Density-matrix bounds for bromomethane (CH₃Br) as the C–Br bond stretches, (8e, 8o)

The model geometry is C3v, with these bond lengths in Å: C–Br 1.93; each C–H 1.09. Angle: H1–C–H2 110°. From there C–Br is set to r = 1.6, 1.93, 2.3, 2.8, 3.3, 3.9 and 4.8 Å, the pieces moving rigidly. At each point H is the Coulomb Hamiltonian of 8 electrons in the 8 natural orbitals of a ¹A′ CASSCF/cc-pVDZ solution, with 18 inner orbitals (13 a′, 5 a″) kept full. This finite model is defined by its integrals in double precision, and its lower bounds say nothing about the continuum.

Orbitals at 1.93 Å (Cs labels; main atomic weights):
1 (a′): σ(C–H); C 2s 48%, H 1s 45%
2 (a′): σ(C–H1); C 2p 56%, H1 1s 28%
3 (a″): σ(C–H2, C–H3); C 2p 56%, H2/H3 1s 43%
4 (a′): σ(C–Br); Br 4p 57%, C 2p 36%
5 (a′): σ*(C–Br); Br 4p 38%, C 2p 36%
6 (a′): σ*(C–H1); C 2p 36%, H1 1s 35%, non-valence 12%
7 (a″): σ*(C–H2, C–H3); H2/H3 1s 52%, C 2p 36%, non-valence 12%
8 (a′): σ*(C–H); H 1s 51%, C 2s 30%

E(r) is H's lowest singlet eigenvalue, in millihartree (mEh) from −2611.999 hartree. The correlation energy will mean its depth below the restricted Hartree–Fock solution of H that is reached from Φ, the closed-shell determinant of these orbitals with most weight in that state. How do the lower bounds hold up along this path, and do MP2 or coupled cluster fall below them?

Energy bounds are rounded outwards (lower ones down, upper ones up), and MP2, CCSD and CCSD(T) energies towards E. The bounds' gaps, and the percentages that follow, come from the printed numbers.

⟨H⟩ is linear in the one- and two-electron density matrices (the moments), so its minimum under conditions that every state obeys is a lower bound, here certified in interval arithmetic. The minimizing moments are called the optimum. With annihilators a, occupations n = a†a and their total N, ⟨B†B⟩ ≥ 0 for any linear combination B of monomials aa (D), a†a† (Q) or a†a (G). For aaa (T1) or a†aa (T2), the three-electron terms cancel in ⟨B†B + BB†⟩ ≥ 0. The moments are spin-invariant, and obey the sum rules ⟨X(N − 8)⟩ = ⟨XS_z⟩ = 0 for X = 1 or a†a.

Full CI gives the trial state Ψ (¹A′), which is numerically exact, so the gaps below are the lower bounds' own slack.
r | natural occupations | weight of Φ | correlation energy | E ≤
1.6 Å | 1.99 1.98 1.98 1.98 0.02 0.02 0.02 0.02 | 0.96 | 80.8 | −7.586
1.93 Å | 1.98 1.98 1.98 1.97 0.03 0.02 0.02 0.02 | 0.95 | 87.1 | −87.520
2.3 Å | 1.98 1.98 1.98 1.92 0.08 0.02 0.02 0.02 | 0.93 | 96.2 | −66.843
2.8 Å | 1.98 1.98 1.98 1.78 0.22 0.02 0.02 0.02 | 0.86 | 116 | −19.249
3.3 Å | 1.98 1.98 1.98 1.53 0.48 0.02 0.02 0.02 | 0.74 | 147 | 9.207
3.9 Å | 1.98 1.98 1.98 1.24 0.76 0.02 0.02 0.02 | 0.60 | 187 | 20.543
4.8 Å | 1.98 1.98 1.98 1.05 0.95 0.02 0.02 0.02 | 0.51 | 225 | 23.278

Lower bounds, with each gap as a share of the correlation energy:
r | DQ | DQG | DQG+T1 | DQG+T1+T2
1.6 Å | −425 (517%) | −17.29 (12%) | −9.84 (2.8%) | −7.791 (0.25%)
1.93 Å | −523 (500%) | −99.44 (14%) | −90.43 (3.3%) | −87.798 (0.32%)
2.3 Å | −494 (444%) | −80.38 (14%) | −70.47 (3.8%) | −67.166 (0.34%)
2.8 Å | −434 (358%) | −33.87 (13%) | −23.49 (3.7%) | −19.579 (0.28%)
3.3 Å | −418 (291%) | −6.17 (10%) | 4.85 (3.0%) | 8.900 (0.21%)
3.9 Å | −416 (233%) | 4.80 (8.4%) | 16.53 (2.1%) | 20.274 (0.14%)
4.8 Å | −421 (197%) | 7.50 (7.0%) | 19.54 (1.7%) | 23.017 (0.12%)
mean seconds | 0.2 | 0.3 | 0.8 | 5.6

Next is the DQG optimum, uncertified. An eigenvalue is the least value of a condition's mean square over B with coefficients of norm 1 (– if above −10⁻⁵).
r | DQG gap | largest difference from Ψ's occupations | T1 eigenvalue | T2 eigenvalue | gap closed by T1
1.6 Å | 9.704 | 0.0050 | −0.0069 | −0.012 | 77%
1.93 Å | 11.92 | 0.0060 | −0.0081 | −0.013 | 76%
2.3 Å | 13.537 | 0.0064 | −0.0080 | −0.013 | 73%
2.8 Å | 14.621 | 0.0070 | −0.0082 | −0.014 | 71%
3.3 Å | 15.377 | 0.0073 | −0.0087 | −0.015 | 72%
3.9 Å | 15.743 | 0.0075 | −0.0094 | −0.016 | 75%
4.8 Å | 15.778 | 0.0076 | −0.0097 | −0.016 | 76%

At 1.93 Å, Ψ has the leading weights |22220000⟩ 0.954, |22202000⟩ 0.012, |11220101⟩ 0.0040 (digits are occupations of that point's natural orbitals, in order). The DQG optimum violates T2, for example on orbitals 1 [σ(C–H)], 4 [σ(C–Br)], 5 [σ*(C–Br)] and 8 [σ*(C–H)]. Take B₁ = a†₈↓a₄↑a₁↑ and B₂ = a†₁↓a₅↑a₄↑ (braces are anticommutators).
rounded mean of | Ψ | DQG
{B₁†, B₁} = n₁↑n₄↑(1−n₈↓) + (1−n₁↑)(1−n₄↑)n₈↓ = n₈↓ + n₁↑n₄↑ − n₁↑n₈↓ − n₄↑n₈↓ | 0.9706 | 0.9776
{B₂†, B₂} = (1−n₁↓)n₄↑n₅↑ + n₁↓(1−n₄↑)(1−n₅↑) | 0.0010 | 0.0000
{B₁†, B₂} = [n₄↑ + (1−n₄↑)]a†₁↑a†₁↓a₈↓a₅↑ = a†₁↑a†₁↓a₈↓a₅↑ | 0.0008 | 0.0410
In the last column B₂ has a mean square of about zero, which by Cauchy–Schwarz leaves no room for such a cross term. For B = B₁ − 15B₂, ⟨B†B + BB†⟩ = 0.9776 + 225×0.0000 − 30×0.0410 = −0.2524, against 1.1716 in Ψ. Alone, this 2×2 block gives E ≥ −99.26, closing 1.5% of the gap.

That optimum also violates T1, for example on orbitals 1 [σ(C–H)], 4 [σ(C–Br)], 5 [σ*(C–Br)] and 8 [σ*(C–H)]. Take B₁ = a₄↑a₁↓a₁↑ and B₂ = a₈↓a₅↑a₄↑.
rounded mean of | Ψ | DQG
{B₁†, B₁} = n₁↑n₁↓n₄↑ + (1−n₁↑)(1−n₁↓)(1−n₄↑) = 1 − n₁↑ − n₁↓ − n₄↑ + n₁↑n₁↓ + n₁↑n₄↑ + n₁↓n₄↑ | 0.9712 | 0.9792
{B₂†, B₂} = n₄↑n₅↑n₈↓ + (1−n₄↑)(1−n₅↑)(1−n₈↓) | 0.0008 | 0.0000
{B₁†, B₂} = [n₄↑ + (1−n₄↑)]a†₁↑a†₁↓a₈↓a₅↑ = a†₁↑a†₁↓a₈↓a₅↑ | 0.0008 | 0.0410
In the last column B₂ has a mean square of about zero, which by Cauchy–Schwarz leaves no room for such a cross term. For B = B₁ − 15B₂, ⟨B†B + BB†⟩ = 0.9792 + 225×0.0000 − 30×0.0410 = −0.2508, against 1.1272 in Ψ. Alone, this 2×2 block gives E ≥ −99.28, closing 1.3% of the gap.

At 4.8 Å, where the DQG gap is largest in mEh, Ψ has the leading weights |22220000⟩ 0.510, |22202000⟩ 0.457, |11220101⟩ 0.0023. The DQG optimum violates T1, for example on orbitals 1 [σ(C–H)], 2 [σ(C–H1)], 6 [σ*(C–H1)], 7 [σ*(C–H2, C–H3)] and 8 [σ*(C–H)]. Take B₁ = a₈↑a₇↑a₂↓ and B₂ = a₇↑a₆↑a₁↓.
rounded mean of | Ψ | DQG
{B₁†, B₁} = n₂↓n₇↑n₈↑ + (1−n₂↓)(1−n₇↑)(1−n₈↑) = 1 − n₂↓ − n₇↑ − n₈↑ + n₂↓n₇↑ + n₂↓n₈↑ + n₇↑n₈↑ | 0.0071 | 0.0076
{B₂†, B₂} = n₁↓n₆↑n₇↑ + (1−n₁↓)(1−n₆↑)(1−n₇↑) | 0.0042 | −0.0002
{B₁†, B₂} = −[n₇↑ + (1−n₇↑)]a†₂↓a†₈↑a₆↑a₁↓ = −a†₂↓a†₈↑a₆↑a₁↓ | −0.0036 | −0.0035
The last column's −0.0002 for B₂ is already impossible, and the cross term makes it worse. For B = B₁ + 2B₂, ⟨B†B + BB†⟩ = 0.0076 − 4×0.0002 − 4×0.0035 = −0.0072, against 0.0095 in Ψ. Alone, this 2×2 block gives E ≥ 7.59, closing 0.6% of the gap.

That optimum also violates T2, for example on orbitals 1 [σ(C–H)], 2 [σ(C–H1)], 3 [σ(C–H2, C–H3)], 7 [σ*(C–H2, C–H3)] and 8 [σ*(C–H)]. Take B₁ = a†₂↓a₈↓a₃↑ and B₂ = a†₂↓a₇↓a₁↑.
rounded mean of | Ψ | DQG
{B₁†, B₁} = (1−n₂↓)n₃↑n₈↓ + n₂↓(1−n₃↑)(1−n₈↓) = n₂↓ − n₂↓n₃↑ − n₂↓n₈↓ + n₃↑n₈↓ | 0.0088 | 0.0079
{B₂†, B₂} = n₁↑(1−n₂↓)n₇↓ + (1−n₁↑)n₂↓(1−n₇↓) | 0.0048 | −0.0002
{B₁†, B₂} = [(1−n₂↓) + n₂↓]a†₃↑a†₈↓a₇↓a₁↑ = a†₃↑a†₈↓a₇↓a₁↑ | 0.0036 | 0.0035
The last column's −0.0002 for B₂ is already impossible, and the cross term makes it worse. For B = B₁ − 2B₂, ⟨B†B + BB†⟩ = 0.0079 − 4×0.0002 − 4×0.0035 = −0.0069, against 0.0136 in Ψ. Alone, this 2×2 block gives E ≥ 7.54, closing 0.3% of the gap.

MP2, CCSD (iterated from the CISD amplitudes) and CCSD(T) are floating-point values for the same H, on the restricted Hartree–Fock solution that Φ relaxes to. A value below a lower bound is marked with the first rung that shows it. A ? means that the printed bounds do not decide. Unmarked values lie above E.
r | HOMO–LUMO gap (hartree) | MP2 | CCSD | CCSD(T)
1.6 Å | 1.19 | 6.3 | −7.16 | −7.422
1.93 Å | 0.86 | −71.2 | −86.84 | −87.32
2.3 Å | 0.59 | −45.4 | −65.69 | −66.59
2.8 Å | 0.38 | 13.8 | −17.1 | −19.293 ?
3.3 Å | 0.27 | 58.9 | 12.4 | 6.7 < DQG+T1+T2
3.9 Å | 0.19 | 85.1 | 23.7 | 10.0 < DQG+T1
4.8 Å | 0.13 | 79.1 | 25.5 | 1.8 < DQG
CCSD(T) is below this H's exact energy at 3.3 Å, 3.9 Å and 4.8 Å, at 4.8 Å by at least 23.017 − 1.8 = 21.217 mEh (9.4% of the correlation energy).

One point's lower bound and another's upper bound enclose E(4.8 Å) − E(1.93 Å), which the trial energies put at 110.798.
conditions | at least | at most | width over that
DQG | 7.50 − (−87.520) = 95.02 | 23.278 − (−99.44) = 122.718 | 25%
DQG+T1 | 19.54 − (−87.520) = 107.06 | 23.278 − (−90.43) = 113.708 | 6.0%
DQG+T1+T2 | 23.017 − (−87.520) = 110.537 | 23.278 − (−87.798) = 111.076 | 0.49%
DQG proves that 1.93 Å is the lowest of these points in this orbital space, whereas DQ cannot rule out 1.6 Å, 2.3 Å, 2.8 Å, 3.3 Å, 3.9 Å or 4.8 Å.